Young-diagram inequalities for an SU(4) strip with three sites, one triangle and one square per cell

For each n ∈ ℤ, the sites aₙ, bₙ and cₙ have four states (colours), P swaps two sites, and

H = Σₙ [P(aₙ, bₙ) + P(bₙ, cₙ) + P(aₙ, cₙ) + P(cₙ, aₙ₊₁) + P(cₙ, aₙ₊₂)].

Bound the ground-state energy per cell, e, in exact rationals.

Bounds are rounded outwards (lower ones down, upper ones up), but values after ≈ are rounded to the nearest. The gap and percentages come from the printed bounds.

Averaged over n, let x = ⟨P(aₙ, bₙ) + P(bₙ, cₙ)⟩/2, y = ⟨P(aₙ, cₙ)⟩, z = ⟨P(cₙ, aₙ₊₁)⟩ and u = ⟨P(cₙ, aₙ₊₂)⟩, so that e = 2x + y + z + u. A block here is two groups of sites, with one coupling inside each and one between them. The sum P(A) of all swaps in a group equals Σ(column − row) over the boxes of its Young diagram, which has at most four rows and is written by row lengths. The swaps across are P(A; B) = P(A ∪ B) − P(A) − P(B), and α⊗β → γ gives the diagrams of A, B and A ∪ B. A block's lowest level, averaged over its images under the lattice's symmetries, is a linear inequality on the means, and a linear program combines these.

Single bonds give x ≥ −1, y ≥ −1, z ≥ −1 and u ≥ −1, so e ≥ −2 − 1 − 1 − 1 = −5. Such blocks of three or four gain nothing in x, y, z and u alone.

Blocks of five sites:
- P(a₁, b₁, a₂, a₃; c₁) is least for [211]⊗[1] → [2111], at −5 + 2 = −3, so x + y + z + u ≥ −3 (the last optimum had −4).
Then e = x + (x + y + z + u) ≥ −1 − 3 = −4. An optimal point is x = −1, y = −1, z = −1, u = 0. Such blocks of six gain nothing in x, y, z and u alone.

Bring in the uncoupled p = ⟨P(bₙ, aₙ₊₁) + P(cₙ, bₙ₊₁)⟩/2, q = ⟨P(aₙ, aₙ₊₁) + P(cₙ, cₙ₊₁)⟩/2, r = ⟨P(bₙ, aₙ₊₂) + P(cₙ, bₙ₊₂)⟩/2 and t = ⟨P(aₙ, aₙ₊₂) + P(cₙ, cₙ₊₂)⟩/2, which must cancel in the end:
- 2P(a₁, c₁; b₁) − P(a₁, c₁) is least for [11]⊗[1] → [111], at 2(−3 + 1) − (−1) = −3, tied with [2]⊗[1] → [21], so 4x − y ≥ −3.
- 4P(a₁, b₁, a₂, a₃; c₁) − P(a₁, b₁, a₂, a₃) is least for [211]⊗[1] → [2111], at 4(−5 + 2) − (−2) = −10, tied with [31]⊗[1] → [311] and [4]⊗[1] → [41], so 3x + 4y + 4z + 4u − p − 2q − r − t ≥ −10.
- 2P(a₂, b₂, c₂, a₃; c₁, a₄) + 3P(a₂, b₂, c₂, a₃) is least for [1111]⊗[11] → [2211], at 2(−5 + 6 + 1) + 3×(−6) = −14, tied with [1111]⊗[2] → [3111] and [211]⊗[2] → [2211], so 6x + 3y + 5z + 4u + 5p + 7q + 2r + 2t ≥ −14.
- P(a₁, b₁, a₂, c₂, a₃; c₁) is least for [221]⊗[1] → [2211], at −5 + 2 = −3, tied with [311]⊗[1] → [3111], so x + y + z + u + q ≥ −3.
- 3P(a₁, b₁, a₂; c₁) − P(a₁, b₁, a₂) is least for [111]⊗[1] → [1111], at 3(−6 + 3) − (−3) = −6, tied with [21]⊗[1] → [211] and [3]⊗[1] → [31], so 2x + 3y + 3z − p − q ≥ −6.
- 3P(a₁, b₁, a₃; c₁) − P(a₁, b₁, a₃) is least for [111]⊗[1] → [1111], at 3(−6 + 3) − (−3) = −6, tied with [21]⊗[1] → [211] and [3]⊗[1] → [31], so 2x + 3y + 3u − r − t ≥ −6.
- P(a₁, b₁, b₃, c₃; c₁, a₃) is least for [211]⊗[2] → [2211], at −5 + 2 − 1 = −4, tied with [22]⊗[11] → [2211], [22]⊗[2] → [222] and [31]⊗[11] → [3111], so x + y + r + t ≥ −2.
Then e = (5/22)(4x − y) + (23/154)(3x + 4y + 4z + 4u − p − 2q − r − t) + (3/77)(6x + 3y + 5z + 4u + 5p + 7q + 2r + 2t) + (1/14)(x + y + z + u + q) + (1/22)(2x + 3y + 3z − p − q) + (9/154)(2x + 3y + 3u − r − t) + (10/77)(x + y + r + t) ≥ −15/22 − 115/77 − 6/11 − 3/14 − 3/11 − 27/77 − 20/77 = −42/11 ≈ −3.8182. An optimal point is x = −43/44, y = −10/11, z = −21/44, u = −21/44, p = 1/22, q = −7/44, r = −7/44, t = 1/22.

All two-group blocks of up to six among nine consecutive sites (ordered a₁, b₁, c₁, a₂, …), with 16 unknowns, stay at −42/11. The uncoupled p, q, r and t were picked with hindsight, by trying subsets of the means in this program's certificate.

From above, take products of antisymmetrized blocks. A swap is −1 inside one, and between blocks its mean is the chance of equal colours. Periods of 1, 2, 3 and 4 cells were searched.
- Single sites, repeated every cell: give colour 1 to a₁, colour 2 to b₁ and colour 3 to c₁. Then x = 0, y = 0, z = 0 and u = 0, so e ≤ 0.
- Pairs, repeated every two cells: antisymmetrize a₁b₁ in colours {1, 2}, c₁a₂ in colours {3, 4} and b₂c₂ in colours {1, 2}. Then x = (−2×1 + 2×0)/4 = −1/2, y = 0, z = (−1 + 1/2)/2 = −1/4 and u = 0, so e ≤ −5/4 = −1.25.
- Up to four sites, repeated every three cells: antisymmetrize a₁b₁c₁ in colours {1, 2, 3}, a₂b₂c₂ in colours {1, 2, 4} and a₃b₃c₃ in colours {1, 3, 4}. Then x = −1, y = −1, z = 2/9 and u = 2/9, so e ≤ −23/9 ≈ −2.5556.

Numerically, weighted clusters of 8 sites certify e ≥ −3.546 (0.7 s for the best cluster tried), and a matrix-product state of bond dimension 32 certifies e ≤ −2.965 (23 s). The gap between the rational bounds −42/11 and −23/9 is 1.26, about 30% of the best upper bound's depth below the infinite-temperature energy of 1.25.

The matrix-product state has x = −0.925, y = −0.835, z = −0.198, u = −0.082, p = 0.170, q = 0.252, r = 0.222 and t = 0.213 (uncertified).

With coupling J on the u bonds, e = 2x + y + z + Ju. Leaving out the uncoupled pairs, the inequalities above give:

J | optimal x, y, z, u | e ≥
0 to 1 | −1, −1, −1, 0 | −4
1 to 4 | −1, −1, 0, −1 | −3 − J